Casimir bounds for Cu₅ as a square pyramid

All 5 sites are Cu²⁺ (s = 1/2). H = Σ J Sᵢ·Sⱼ over 8 bonds (model values, cm⁻¹):
J = −20 on 1–2, 1–4, 2–3, 3–4
J = 10 on 1–5, 2–5, 3–5, 4–5
Bound E₀, the lowest of its 32 energies, by splitting H into solvable pieces.

Bounds are rounded outwards (lower ones down, upper ones up). Gaps come from the printed bounds.

If H is a sum of pieces, E₀ is at least the sum of their lowest eigenvalues. S(A) sums the spins on the sites A, so S(A)² = Σ s(s+1) + 2Σ Sᵢ·Sⱼ. Two such spins of sizes a and b, coupled to c (written a ⊗ b → c), have S(A)·S(B) = [c(c+1) − a(a+1) − b(b+1)]/2. Images are under the 8 symmetries generated by (2 4) and (1 2)(3 4).

Minimizing each bond, E₀ ≥ −4×20×(1/2)×(1/2) − 4×10×(1/2)×(1/2 + 1) = −50. That would need S₅·S(1,2,3,4) = −4×0.75 = −3, below its minimum −1.5.

A star is a site with some of its neighbours. A linear program shares the couplings among stars:
  10 S₅·S(1,2,3,4) ≥ −10×(1/2)×(2 + 1) = −15
  −20 S₁·S₂ ≥ −20×(1/2)×(1/2) = −5; likewise S₁·S₄, S₂·S₃ and S₃·S₄
So E₀ ≥ −15 − 4×5 = −35.

Any state's mean energy bounds E₀ from above. A collinear state with 5 down satisfies every bond and gives −4×5 − 4×2.5 = −30. In a coupled state Sᵢ acts as gᵢS(A) (projection theorem), with g = 1 at first. Joining A to B adds the energy K times the product S(A)·S(B), where K = Σ J gᵢgⱼ over the bonds between them:
  Align S(1,2,3,4) to 2: g = 1/4, inner bonds −4×20×0.25 = −20.
  S(1,2,3,4) with S₅, 2 ⊗ 1/2 → 3/2: product (3.75 − 6 − 0.75)/2 = −1.5, K = 4×10×(1/4) = 10, energy −15.
So E₀ ≤ −20 − 15 = −35, with S = 3/2.

method | certified E₀ | relative gap to −35.000
8 bonds | ≥ −50.000 | 43%
+ 27 stars | ≥ −35.000 | 0
SDP, ⟨O†O⟩ ≥ 0 for O linear in the spins (3 moments, <0.1 s) | ≥ −90.001 | 157%
SDP, O quadratic (7 moments, <0.1 s) | ≥ −35.0001 | <0.001%
collinear | ≤ −30.000 | 14%
coupled | ≤ −35.000 | 0

The bounds meet: E₀ = −35 cm⁻¹ exactly, and the coupled state minimizes every piece of the last split at once.